NO¹³⁺ at a bond length of 0.08: a two-sided bound from Temple's inequality, with a James–Coolidge function

Electrons 1 and 2 move around two fixed nuclei on the z axis: A, of charge 8, at z = −0.04, and B, of charge 7, at z = 0.04. Electron 1's distances from them are a₁ and b₁, electron 2's are a₂ and b₂, u is the distance between the electrons, and ∇ acts on the coordinates of both. E is the ground-state energy. In atomic units, without the constant Coulomb energy between A and B,
  H = −∇²/2 + V, with V = −8/a₁ − 8/a₂ − 7/b₁ − 7/b₂ + 1/u.
The task is to bound E from both sides, without a basis set. Proved bounds are rounded outwards at each step, starting from unrounded values, and the window comes from the printed bounds.

Use the prolate spheroidal coordinates λ₁ = (a₁ + b₁)/0.08 and μ₁ = (a₁ − b₁)/0.08, let p₁ = λ₁² − μ₁², and likewise for electron 2, so that V = 1/u − 375λ₁/p₁ − 375λ₂/p₂ + 25μ₁/p₁ + 25μ₂/p₂. The ground state is unique and positive, so it is a function of λ₁, μ₁, λ₂, μ₂ and u that is symmetric in 1 and 2. With Δ = ∇²,
  |∇λ₁|² = 625(λ₁² − 1)/p₁, |∇μ₁|² = 625(1 − μ₁²)/p₁, |∇u|² = 2, Δλ₁ = 1250λ₁/p₁, Δμ₁ = −1250μ₁/p₁, Δu = 4/u,
  ∇λ₁·∇u = (λ₁(p₁ − λ₂² − μ₂² + 625u²) + 2λ₂μ₁μ₂)/(2up₁),
  ∇μ₁·∇u = −(μ₁(−p₁ − λ₂² − μ₂² + 625u²) + 2λ₁λ₂μ₂)/(2up₁),
and likewise with 1 and 2 exchanged. The other products of gradients are 0.

Let E₁ be the next level among states of this form. On these states (H − E)(H − E₁) ≥ 0, as no level lies between. For a trial state with mean ⟨H⟩ < E₁ and variance σ² = ⟨H²⟩ − ⟨H⟩², that gives
  ⟨H⟩ − σ²/(E₁ − ⟨H⟩) ≤ E ≤ ⟨H⟩ (Temple's inequality).
E₁ may be replaced by a proved lower bound that is still above ⟨H⟩, but not by a variational estimate, which is too high. So first bound E₁ from below.

Leaving out the repulsion can only lower each level, and leaves sums of two orbital energies. The two orbitals have opposite angular momenta about the axis, and a larger angular momentum costs more. The lowest such state of this form is 1σ², and every other is at least as high as 1σ2σ or 1π².

To bound the orbital energies from below, let T = (k² − ∇²)/2 for one electron, and let −U be its attraction to the nuclei. By the Birman–Schwinger principle, it has as many levels below −k²/2 as kT⁻¹U has eigenvalues above k. For one nucleus of charge Z, that operator's eigenvalues are Z/n, and its eigenfunctions are the Sturmians of shell n, which are hydrogen-like orbitals that all have the exponent k. Keep the shells n ≤ N on each nucleus, and raise its other eigenvalues to Z/(N + 1). The result is the constant 15/(N + 1) plus an operator of finite rank, whose eigenvalues come from the Sturmians' overlaps, such as (1 + kR) exp(−kR) for two 1s Sturmians a distance R apart. Solving for k, separately for each parity in x and y, gives these lower bounds:
  orbital | N = 1 | N = 2 | N = 3
  1σ | −96.19 | −94.81 | −94.40
  2σ | −32.05 | −29.78 | −29.60
  1π | −28.14 | −27.62 | −27.56
Those for N = 3 were verified in interval arithmetic. They give −124.00 for 1σ2σ and −55.12 for 1π², which proves E₁ ≥ −124.

Now take ψ = P exp(−S), with P a polynomial and S = α(λ₁ + λ₂) + β(μ₁ + μ₂). Then
  Hψ = (WP + ∇S·∇P − ΔP/2) exp(−S), with W = V + ΔS/2 − |∇S|²/2.
If every term of P has a factor 1 + u/2 or u², the pole 1/u cancels. The variance is the mean square of Hψ/ψ − ⟨H⟩, the deviation of the local energy. The tables of regions show where that is large, but do not steer the search. Each round screens the unused terms in a fixed list of 46, with rough integrals and exponents. It shortlists the three that look best and, at random, up to three that look poorer, optimizes these more accurately, and keeps whichever gives the least σ². From round 4 on, it also keeps the runner-up, not counting near-ties, if that cuts σ² by a further 12% or so. For each state that is kept, P is optimized again after S is rounded. These rounds are only computed, and the last state is then treated rigorously.

Start with S = 0.53(λ₁ + λ₂) + 0.05(μ₁ + μ₂) and P = 1 + u/2.
Then ⟨H⟩ ≈ −180.3 and σ² ≈ 260. Temple's correction is about 260/56 ≈ 4.6.

Round 1. Of five regions, which may overlap, these have the largest shares of the variance:
  region | probability | share of σ² | mean deviation there
  u < 0.1 | 18% | 38% | 1
  an electron within 0.03 of a nucleus | 9% | 54% | −11
  μ₁μ₂ > 0.4 | 10% | 21% | −15
With the parameters that minimize σ² for each shortlisted term:
  term | its coefficient | ⟨H⟩ | σ²
  (1 + u/2)(λ₁²μ₂ + λ₂²μ₁) | no gain (meaning under about 1%)
  (1 + u/2)(μ₁² + μ₂²) | 0.048 | −180.48 | 20.1
  (1 + u/2)(λ₁μ₁² + λ₂μ₂²) | 0.037 | −180.37 | 71.9
  (1 + u/2)(μ₁ + μ₂) | no gain
  (1 + u/2)(λ₁μ₂² + λ₂μ₁²) | 0.011 | −180.46 | 74.5
Keep (1 + u/2)(μ₁² + μ₂²). Rounded, S = 0.517(λ₁ + λ₂) + 0.041(μ₁ + μ₂) and P = (1 + u/2)(1 + 0.05(μ₁² + μ₂²)).
Then ⟨H⟩ ≈ −180.49 and σ² ≈ 20. Temple's correction is about 20/56 ≈ 0.36.

Round 2. Of five regions, which may overlap, these have the largest shares of the variance:
  region | probability | share of σ² | mean deviation there
  u < 0.1 | 17% | 36% | −4
  an electron within 0.03 of a nucleus | 9% | 27% | 3
  an electron over 0.2 from both nuclei | 19% | 25% | 3
With the parameters that minimize σ² for each shortlisted term:
  term | its coefficient | ⟨H⟩ | σ²
  u² | −0.93 | −180.55 | 8.91
  u²(λ₁ + λ₂) | −0.071 | −180.54 | 13.1
  u³(μ₁ + μ₂) | no gain
  (1 + u/2)(λ₁²λ₂ + λ₁λ₂²) | −0.00011 | −180.49 | 18.9
  (1 + u/2)(λ₁² + λ₂²) | −0.0024 | −180.54 | 11.8
Keep u². Rounded, S = 0.51(λ₁ + λ₂) + 0.04(μ₁ + μ₂) and P = (1 + u/2)(1 + 0.05(μ₁² + μ₂²)) − u².
Then ⟨H⟩ ≈ −180.54 and σ² ≈ 9.1. Temple's correction is about 9.1/57 ≈ 0.16.

Round 3. Of five regions, which may overlap, these have the largest shares of the variance:
  region | probability | share of σ² | mean deviation there
  u < 0.1 | 18% | 28% | −1.5
  an electron within 0.03 of a nucleus | 9% | 29% | 1
  an electron over 0.2 from both nuclei | 19% | 28% | 1.7
With the parameters that minimize σ² for each shortlisted term:
  term | its coefficient | ⟨H⟩ | σ²
  (1 + u/2)(λ₁³ + λ₂³) | −0.000074 | −180.56 | 8.16
  (1 + u/2)(λ₁² + λ₂²) | −0.0014 | −180.56 | 6.34
  u²(λ₁² + λ₂²) | no gain
  (1 + u/2)(λ₁ + λ₂) | 0.066 | −180.56 | 6.95
Keep (1 + u/2)(λ₁² + λ₂²). Rounded, S = 0.507(λ₁ + λ₂) + 0.041(μ₁ + μ₂) and P = (1 + u/2)(1 + 0.05(μ₁² + μ₂²) − 0.0014(λ₁² + λ₂²)) − 0.7u².
Then ⟨H⟩ ≈ −180.56 and σ² ≈ 6.5. Temple's correction is about 6.5/57 ≈ 0.11.

Round 4. Of five regions, which may overlap, these have the largest shares of the variance:
  region | probability | share of σ² | mean deviation there
  u < 0.1 | 18% | 31% | −1.6
  an electron within 0.03 of a nucleus | 9% | 38% | 1
  an electron over 0.2 from both nuclei | 18% | 28% | −0.3
With the parameters that minimize σ² for each shortlisted term:
  term | its coefficient | ⟨H⟩ | σ²
  λ₁λ₂(1 + u/2) | 0.00048 | −180.56 | 6.22
  u³(μ₁³ + μ₂³) | no gain
  (1 + u/2)(λ₁³ + λ₂³) | 0.00028 | −180.57 | 4.08
  (1 + u/2)(μ₁²μ₂ + μ₁μ₂²) | no gain
  (1 + u/2)(λ₁ + λ₂) | 0.054 | −180.56 | 4.23
  u²(λ₁² + λ₂²) | 0.0061 | −180.57 | 4.65
The table's best two together give σ² ≈ 2.18.
Keep (1 + u/2)(λ₁³ + λ₂³) and (1 + u/2)(λ₁ + λ₂). Rounded, S = 0.537(λ₁ + λ₂) + 0.041(μ₁ + μ₂) and P = (1 + u/2)(1 + 0.059(μ₁² + μ₂²) − 0.007(λ₁² + λ₂²) + 0.00043(λ₁³ + λ₂³) + 0.051(λ₁ + λ₂)) − 0.9u².
Then ⟨H⟩ ≈ −180.57 and σ² ≈ 2.2. Temple's correction is about 2.2/57 ≈ 0.039.

Round 5. Of five regions, which may overlap, these have the largest shares of the variance:
  region | probability | share of σ² | mean deviation there
  u < 0.1 | 18% | 30% | −0.7
  an electron within 0.03 of a nucleus | 9% | 30% | 0.2
  an electron over 0.2 from both nuclei | 18% | 27% | −0.9
With the parameters that minimize σ² for each shortlisted term:
  term | its coefficient | ⟨H⟩ | σ²
  u⁴(μ₁ + μ₂) | no gain
  u³ | 1.2 | −180.57 | 1.77
  u²(λ₁ + λ₂) | 0.034 | −180.57 | 1.98
  u⁴ | 1.1 | −180.57 | 1.99
Keep u³. Rounded, S = 0.54(λ₁ + λ₂) + 0.041(μ₁ + μ₂) and P = (1 + u/2)(1 + 0.06(μ₁² + μ₂²) − 0.0066(λ₁² + λ₂²) + 0.0004(λ₁³ + λ₂³) + 0.055(λ₁ + λ₂)) − 1.3u² + u³.
Then ⟨H⟩ ≈ −180.57 and σ² ≈ 1.8. Temple's correction is about 1.8/57 ≈ 0.032.

Round 6. With the parameters that minimize σ² for each shortlisted term:
  term | its coefficient | ⟨H⟩ | σ²
  u²(λ₁μ₂ + λ₂μ₁) | no gain
  u³(λ₁ + λ₂) | −0.11 | −180.57 | 1.57
  u⁴ | −3.6 | −180.57 | 1.55
  u³(μ₁³ + μ₂³) | no gain
  u²(λ₁² + λ₂²) | −0.0093 | −180.57 | 1.46
Keep u²(λ₁² + λ₂²). Rounded, S = 0.54(λ₁ + λ₂) + 0.041(μ₁ + μ₂) and P = (1 + u/2)(1 + 0.06(μ₁² + μ₂²) − 0.0074(λ₁² + λ₂²) + 0.0005(λ₁³ + λ₂³) + 0.057(λ₁ + λ₂)) − 1.5u² + 2.8u³ − 0.009u²(λ₁² + λ₂²).
Then ⟨H⟩ ≈ −180.57 and σ² ≈ 1.5. Temple's correction is about 1.5/57 ≈ 0.026.

Round 7. Of five regions, which may overlap, these have the largest shares of the variance:
  region | probability | share of σ² | mean deviation there
  u < 0.1 | 18% | 28% | 0.1
  an electron within 0.03 of a nucleus | 9% | 35% | −0.1
  an electron over 0.2 from both nuclei | 18% | 28% | −0.7
With the parameters that minimize σ² for each shortlisted term:
  term | its coefficient | ⟨H⟩ | σ²
  (1 + u/2)(λ₁μ₁ + λ₂μ₂) | no gain
  (1 + u/2)(λ₁μ₁² + λ₂μ₂²) | 0.0016 | −180.58 | 1.40
  u²(λ₁λ₂μ₁ + λ₁λ₂μ₂) | no gain
  (1 + u/2)(λ₁μ₂² + λ₂μ₁²) | 0.00088 | −180.58 | 1.34
  (1 + u/2)(μ₁ + μ₂) | −0.0081 | −180.57 | 1.45
  u²(λ₁ + λ₂) | 0.051 | −180.58 | 1.38
The table's best two together give σ² ≈ 1.08.
Keep (1 + u/2)(λ₁μ₂² + λ₂μ₁²) and u²(λ₁ + λ₂). Rounded, S = 0.556(λ₁ + λ₂) + 0.041(μ₁ + μ₂) and P = (1 + u/2)(1 + 0.06(μ₁² + μ₂²) − 0.0082(λ₁² + λ₂²) + 0.00065(λ₁³ + λ₂³) + 0.082(λ₁ + λ₂) + 0.0016(λ₁μ₂² + λ₂μ₁²)) − 2.1u² + 2.3u³ − 0.02u²(λ₁² + λ₂²) + 0.13u²(λ₁ + λ₂).
Then ⟨H⟩ ≈ −180.58 and σ² ≈ 1.1. Temple's correction is about 1.1/57 ≈ 0.019.

Round 8. With the parameters that minimize σ² for each shortlisted term:
  term | its coefficient | ⟨H⟩ | σ²
  u³(μ₁² + μ₂²) | no gain
  μ₁μ₂(1 + u/2) | −0.0030 | −180.576 | 1.01
  (1 + u/2)(λ₁μ₁² + λ₂μ₂²) | 0.0025 | −180.576 | 0.951
  μ₁μ₂u² | −0.12 | −180.576 | 0.999
Keep (1 + u/2)(λ₁μ₁² + λ₂μ₂²). Rounded, S = 0.558(λ₁ + λ₂) + 0.041(μ₁ + μ₂) and P = (1 + u/2)(1 + 0.058(μ₁² + μ₂²) − 0.0081(λ₁² + λ₂²) + 0.00064(λ₁³ + λ₂³) + 0.083(λ₁ + λ₂) + 0.00178(λ₁μ₂² + λ₂μ₁²) + 0.00257(λ₁μ₁² + λ₂μ₂²)) − 2.1u² + 2.3u³ − 0.02u²(λ₁² + λ₂²) + 0.136u²(λ₁ + λ₂).
Then ⟨H⟩ ≈ −180.576 and σ² ≈ 0.99. Temple's correction is about 0.99/57 ≈ 0.017.

Round 9. Of five regions, which may overlap, these have the largest shares of the variance:
  region | probability | share of σ² | mean deviation there
  u < 0.1 | 18% | 26% | within ±0.05
  an electron within 0.03 of a nucleus | 9% | 39% | 0.1
  an electron over 0.2 from both nuclei | 18% | 26% | −0.1
With the parameters that minimize σ² for each shortlisted term:
  term | its coefficient | ⟨H⟩ | σ²
  μ₁μ₂u² | −0.11 | −180.577 | 0.881
  (1 + u/2)(λ₁²λ₂ + λ₁λ₂²) | no gain
  u²(λ₁μ₁ + λ₂μ₂) | no gain
  μ₁μ₂(1 + u/2) | −0.0033 | −180.577 | 0.860
  (1 + u/2)(λ₁μ₁ + λ₂μ₂) | no gain
One more, within 2% of the best, is left out of the table.
Keep μ₁μ₂(1 + u/2). Rounded, S = 0.56(λ₁ + λ₂) + 0.041(μ₁ + μ₂) and P = (1 + u/2)(1 + 0.058(μ₁² + μ₂²) − 0.0081(λ₁² + λ₂²) + 0.00065(λ₁³ + λ₂³) + 0.087(λ₁ + λ₂) + 0.002(λ₁μ₂² + λ₂μ₁²) + 0.0027(λ₁μ₁² + λ₂μ₂²) − 0.003μ₁μ₂) − 2.3u² + 2.3u³ − 0.022u²(λ₁² + λ₂²) + 0.16u²(λ₁ + λ₂).
Then ⟨H⟩ ≈ −180.577 and σ² ≈ 0.88. Temple's correction is about 0.88/57 ≈ 0.015.

Round 10. With the parameters that minimize σ² for each shortlisted term:
  term | its coefficient | ⟨H⟩ | σ²
  u⁴(μ₁ + μ₂) | no gain
  u²(μ₁² + μ₂²) | −0.075 | −180.577 | 0.811
  u²(λ₁μ₁ + λ₂μ₂) | no gain
  u²(λ₁²μ₁ + λ₂²μ₂) | no gain
  u²(μ₁³ + μ₂³) | 0.018 | −180.577 | 0.842
One more, within 2% of the best, is left out of the table.
Keep u²(μ₁² + μ₂²). Rounded, S = 0.56(λ₁ + λ₂) + 0.041(μ₁ + μ₂) and P = (1 + u/2)(1 + 0.056(μ₁² + μ₂²) − 0.008(λ₁² + λ₂²) + 0.00065(λ₁³ + λ₂³) + 0.086(λ₁ + λ₂) + 0.0027(λ₁μ₂² + λ₂μ₁²) + 0.003(λ₁μ₁² + λ₂μ₂²) − 0.004μ₁μ₂) − 2.3u² + 2.4u³ − 0.022u²(λ₁² + λ₂²) + 0.16u²(λ₁ + λ₂) − 0.07u²(μ₁² + μ₂²).
Then σ² ≈ 0.83.
One more round still finds a gain, but only 10 rounds were planned, so stop here.

For the last state kept, Neumann's expansion of 1/u reduces the integrals to one dimension, where they were enclosed in interval arithmetic. One term of (Hψ)² has a factor 1/u², which that expansion can't treat. It is the square of a vector's component along the line between the electrons, and where they are close it was bounded by the whole vector's square, which adds a little to the variance. The result is ⟨H⟩ ≈ −180.57647 and σ² ≤ 0.832. Temple's correction is at most 0.832/56.5 ≤ 0.0148, which proves −180.5913 ≤ E ≤ −180.5764, a window of 0.015.